Casimir bounds for a Heisenberg magnet on an infinite chain of linked triangles

Site i has spin sᵢ and spin vector Sᵢ (ħ = 1). H is the sum of h over all shifts of the site numbers by multiples of 3. Enclose the ground-state energy per cell, e₀, for
  (a) h = S₁·S₂ + S₁·S₃ + S₂·S₃ + S₃·S₄, with spin 5/2 on sites 1 and 3; 1/2 on site 2
  (b) h = 4S₁·S₂ + 3S₁·S₃ + 3S₂·S₃ + 4S₃·S₄, with spin 1/2 on site 1; 1 on sites 2 and 3
  (c) h = 2S₁·S₂ + S₁·S₃ + S₂·S₃ + 2S₃·S₄, with all spins 1/2

Bounds are rounded outwards (lower ones down, upper ones up). Percentages come from the rounded numbers as printed.

(a) Giving each term its own lowest eigenvalue, e₀ ≥ −21. Larger blocks can do better, and the addition of angular momenta solves some of them. Translates of a term count as the same term.

If the spins of two groups of sites add up to p ≥ q, the scalar product of their spin vectors is at least −q(p + 1). Allowing stars (a site with some of its neighbours), write h as the sum of the left sides in
  (1/2)S₄·(S₃ + S₅ + S₆) ≥ −(1/2)·(5/2)·(13/2) = −65/8
  (1/2)S₂·(S₁ + S₃) ≥ −(1/2)·(1/2)·6 = −3/2
  (1/2)S₃·(S₁ + S₂ + S₄) ≥ −65/8
The shared terms add up: 1/2 + 1/2 = 1 for S₃·S₄, S₁·S₂, S₁·S₃, S₂·S₃. So e₀ ≥ −71/4 = −17.75.

Over all pairs of a group with total spin S, Σ Sᵢ·Sⱼ = [S(S+1) − Σ sᵢ(sᵢ+1)]/2. Allowing fully connected groups, write h as the sum of the left sides in
  (1/2)S₄·(S₃ + S₅ + S₆) ≥ −65/8
  (1/2)S₃·(S₂ + S₄) ≥ −(1/2)·(5/2)·4 = −5
  (1/2)[S₁·S₂ + S₁·S₃ + S₂·S₃] ≥ (1/2)(3/4 − 2·(35/4) − 3/4)/2 = −35/8
Here 1/2 + 1/2 = 1 for S₃·S₄, S₁·S₂, S₁·S₃, S₂·S₃. So e₀ ≥ −35/2 = −17.5.

For an upper bound, take the state, repeated every six sites, with
  S₁ and S₂ coupled to spin 2 up, with scalar product −7/4 and ⟨S₁ᶻ⟩ = 7/3, ⟨S₂ᶻ⟩ = −1/3
  S₄ and S₃ + S₅ + S₆ (spin 11/2) coupled to spin 3 down, with scalar product −65/4 and ⟨S₃ᶻ⟩ = ⟨S₆ᶻ⟩ = −195/88, ⟨S₄ᶻ⟩ = 15/8, ⟨S₅ᶻ⟩ = −39/88
In a group of sites at its largest spin p, Sᵢ acts as sᵢ/p times the group's spin, and an inner bond gives sᵢsⱼ. The moments follow from a rule: if spins p and q are coupled to total spin S with Sᶻ = S, the first has the mean z component [S(S+1) + p(p+1) − q(q+1)]/(2S + 2). A bond between separate factors of the state gives ⟨Sᵢᶻ⟩⟨Sⱼᶻ⟩. Two cells give e₀ ≤ [−7/4 + (7/3)·(−195/88) + (−1/3)·(−195/88) − 325/44 − 65/44 − 325/44 + 5/4 + (−195/88)·(7/3)]/2 = −2319/176 ≤ −13.1761.

Hence −17.5 ≤ e₀ ≤ −13.1761, a gap of 33% of the trial energy's depth below the spectrum's mean (at 0). A ring of 6 sites gives −15.241 (uncertified).

(b) Term by term, e₀ ≥ −17.

Allowing stars, write h as the sum of the left sides in
  (5/2)S₄·(S₃ + S₅ + S₆) ≥ −(5/2)·(1/2)·4 = −5
  (3/2)S₂·(S₁ + S₃) ≥ −(3/2)·1·(5/2) = −15/4
  S₃·(S₂ + S₄) ≥ −1·(5/2) = −5/2
  (1/2)S₃·(S₁ + S₂ + S₄) ≥ −(1/2)·1·3 = −3/2
Here 5/2 + 1 + 1/2 = 4 for S₃·S₄; 5/2 + 3/2 = 4 for S₁·S₂; 5/2 + 1/2 = 3 for S₁·S₃; 3/2 + 1 + 1/2 = 3 for S₂·S₃. So e₀ ≥ −51/4 = −12.75.

Allowing fully connected groups, write h as the sum of the left sides in
  3S₄·S₃ ≥ −3·(1/2)·2 = −3
  S₄·(S₃ + S₅) ≥ −(1/2)·3 = −3/2
  3[S₁·S₂ + S₁·S₃ + S₂·S₃] ≥ 3(3/4 − 3/4 − 2·2)/2 = −6
Here 3 + 1 = 4 for S₃·S₄; 1 + 3 = 4 for S₁·S₂. So e₀ ≥ −21/2 = −10.5.

For an upper bound, take the state, repeated every six sites, with
  S₂ + S₄ (spin 3/2) and S₃ coupled to spin 1/2 down, with scalar product −5/2 and ⟨S₂ᶻ⟩ = −5/9, ⟨S₃ᶻ⟩ = 1/3, ⟨S₄ᶻ⟩ = −5/18
  S₅ + S₇ (spin 3/2) and S₆ coupled to spin 1/2 up, with scalar product −5/2 and ⟨S₅ᶻ⟩ = 5/9, ⟨S₆ᶻ⟩ = −1/3, ⟨S₇ᶻ⟩ = 5/18
Two cells give e₀ ≤ [4·(5/18)·(−5/9) + 3·(5/18)·(1/3) + 3·(−5/3) + 4·(−5/6) + 4·(−5/18)·(5/9) + 3·(−5/18)·(−1/3) + 3·(−5/3) + 4·(−5/6)]/2 = −1405/162 ≤ −8.6728.

Hence −10.5 ≤ e₀ ≤ −8.6728, a gap of 21% of the trial energy's depth below the spectrum's mean (at 0). A ring of 9 sites gives −9.224.

(c) Term by term, e₀ ≥ −9/2.

Allowing stars, write h as the sum of the left sides in
  (1/2)S₄·(S₃ + S₅) ≥ −(1/2)·(1/2)·2 = −1/2
  S₄·(S₃ + S₅ + S₆) ≥ −(1/2)·(5/2) = −5/4
  (1/2)S₂·(S₁ + S₃) ≥ −1/2
  (1/2)S₃·(S₂ + S₄) ≥ −1/2
Here 1/2 + 1 + 1/2 = 2 for S₃·S₄, S₁·S₂; 1/2 + 1/2 = 1 for S₂·S₃. So e₀ ≥ −11/4 = −2.75.

Allowing fully connected groups, write h as the sum of the left sides in
  S₄·(S₃ + S₅) ≥ −(1/2)·2 = −1
  (1/2)S₄·(S₃ + S₅ + S₆) ≥ −(1/2)·(1/2)·(5/2) = −5/8
  (1/2)S₃·(S₂ + S₄) ≥ −1/2
  (1/2)[S₁·S₂ + S₁·S₃ + S₂·S₃] ≥ (1/2)(3/4 − 3·(3/4))/2 = −3/8
Here 1 + 1/2 + 1/2 = 2 for S₃·S₄, S₁·S₂; 1/2 + 1/2 = 1 for S₁·S₃, S₂·S₃. So e₀ ≥ −5/2 = −2.5.

For an upper bound, take the state, repeated every six sites, with
  S₃ + S₅ (spin 1) and S₄ coupled to spin 1/2 up, with scalar product −1 and ⟨S₃ᶻ⟩ = ⟨S₅ᶻ⟩ = 1/3, ⟨S₄ᶻ⟩ = −1/6
  S₆ + S₈ (spin 1) and S₇ coupled to spin 1/2 down, with scalar product −1 and ⟨S₆ᶻ⟩ = ⟨S₈ᶻ⟩ = −1/3, ⟨S₇ᶻ⟩ = 1/6
Two cells give e₀ ≤ [2·(−1/2) + (1/6)·(1/3) + (−1/3)·(1/3) + 2·(−1/2) + 2·(−1/2) + (−1/6)·(−1/3) + (1/3)·(−1/3) + 2·(−1/2)]/2 = −37/18 ≤ −2.0555.

Hence −2.5 ≤ e₀ ≤ −2.0555, a gap of 22% of the trial energy's depth below the spectrum's mean (at 0). A ring of 12 sites gives −2.165.